Quantum Max Cut on a graph with 8 vertices and 12 edges

On 8 qubits, hᵢⱼ = (1 − SWAPᵢⱼ)/2 projects on a singlet. Bound the top eigenvalue λ of Σ hᵢⱼ over the 12 edges 1–2, 1–8, 2–3, 2–7, 3–4, 3–6, 4–5, 5–6, 5–7, 6–7, 6–8, 7–8.

Bounds are rounded outwards (lower ones down, upper ones up). Percentages come from the printed bounds, and the share of λ that the matching achieves is rounded down.

Any state's score bounds λ from below. A maximum cut, {1,4,6,7} | {2,3,5,8}, misses 2–3, 6–7, and scores 10/2 as a product state. Singlets on the matching 1–8, 2–7, 3–6, 4–5 leave 1/4 on the other edges, and score 4 + 8/4 = 6.

From above, a star of d edges has Σh ≤ (d+1)/2, so the positive parts of 2⟨h⟩ − 1 form a fractional matching. Its dual, yᵢ + yⱼ ≥ 1 with y = 1/2 on every vertex, gives λ ≤ (12 + 4)/2 = 8.

Squares of Hermitian operators are nonnegative, and expand by h² = h and {hᵢⱼ, hᵢₖ} = (hᵢⱼ + hᵢₖ − hⱼₖ)/2. Images are under (1 4)(2 3)(5 8)(6 7).
  (4 − 2h₁₂ − 3h₁₈)² = 16 − 9h₁₂ − 12h₁₈ − 3h₂₈, weight 5, 2 images
  (9 − 5(h₁₂ + h₂₇) − 3h₂₃)² = 81 − 45(h₁₂ + h₂₇) − 30h₂₃ − 7.5(h₁₃ + h₃₇) − 12.5h₁₇, weight 3, 2 images
  (5 − 2(h₂₇ + h₅₇ + h₇₈) − 3h₆₇)² = 25 − 9(h₂₇ + h₅₇ + h₇₈) − 12h₆₇ − 2(h₂₅ + h₂₈ + h₅₈) − 3(h₂₆ + h₅₆ + h₆₈), weight 5, 2 images
  (2 − (h₁₈ + h₆₈ + h₇₈))² = 4 − 2(h₁₈ + h₆₈ + h₇₈) − 0.5(h₁₆ + h₁₇ + h₆₇), weight 60, 2 images
The weighted sum is ≥ 0, with constant 2×5×16 + 2×3×81 + 2×5×25 + 2×60×4 = 1376. Dropping non-edges, each coefficient of −h should reach 180:
  1–2, 3–4: 5×9 + 3×45 = 180
  1–8, 4–5: 5×12 + 60×2 = 180
  2–3: 2×3×30 = 180
  2–7, 3–6: 3×45 + 5×9 = 180
  5–6, 7–8: 5×3 + 5×9 + 60×2 = 180
  5–7, 6–8: 5×9 + 5×3 + 60×2 = 180
  6–7: 2×5×12 + 2×60×0.5 = 180
So λ ≤ 1376/180 < 7.6445.

Diagonalization certifies 7.17188 ≤ λ ≤ 7.17189. Measured from the lower end, the stars are 12% off and these squares 6.6%. At level k of a hierarchy, a semidefinite program finds the best sum of squares of degree-k polynomials in Paulis or swaps:
  Pauli level 1 (16 moments): λ ≤ 9.6610, 35% off
  swap level 1 (130 moments): λ ≤ 7.2117, 0.56% off
  Pauli level 2 (130 moments): λ ≤ 7.1773, 0.076% off
  swap level 1 plus products of two edges (330 moments, 0.3 s): λ ≤ 7.17189, <0.001% off

Uncertified ⟨h⟩ at swap level 1 (in brackets, the top eigenstate), for one edge of each symmetry class: 0.70 (0.71) on 1–2, 0.74 (0.75) on 1–8, 0.44 (0.40) on 2–3, 0.72 (0.73) on 2–7, 0.68 (0.70) on 5–6, 0.40 (0.35) on 5–7, 0.28 (0.29) on 6–7. The relaxation puts 7.516 on the 21 pairs within {1,2,3,5,6,7,8}, where a total spin ≥ 1/2 allows (7 − 1)(7 + 3)/8 = 7.5. That constraint with its symmetry images gives 7.2080, closing 9% of the gap.

Total spin 4 scores 0. For each lower total spin S, the top eigenvalue, and its bound from swap level 1 with ⟨hS²⟩ = S(S+1)⟨h⟩ imposed:
  S = 3, irrep [7,1], dimension 8 − 1 = 7: x/2 ≈ 2.855, where x³ − 10x² + 28x − 20 = 0; bound 2.860
  S = 2, irrep [6,2], dimension 28 − 8 = 20: 4.986; bound 5.119
  S = 1, irrep [5,3], dimension 56 − 28 = 28: 6.275; bound 6.557
  S = 0, irrep [4,4], dimension 70 − 56 = 14: 7.172; bound 7.196
Only S = 0 has a bound reaching λ.

By the printed squares alone, the matching achieves 6/7.6445 ≥ 78.4% of λ.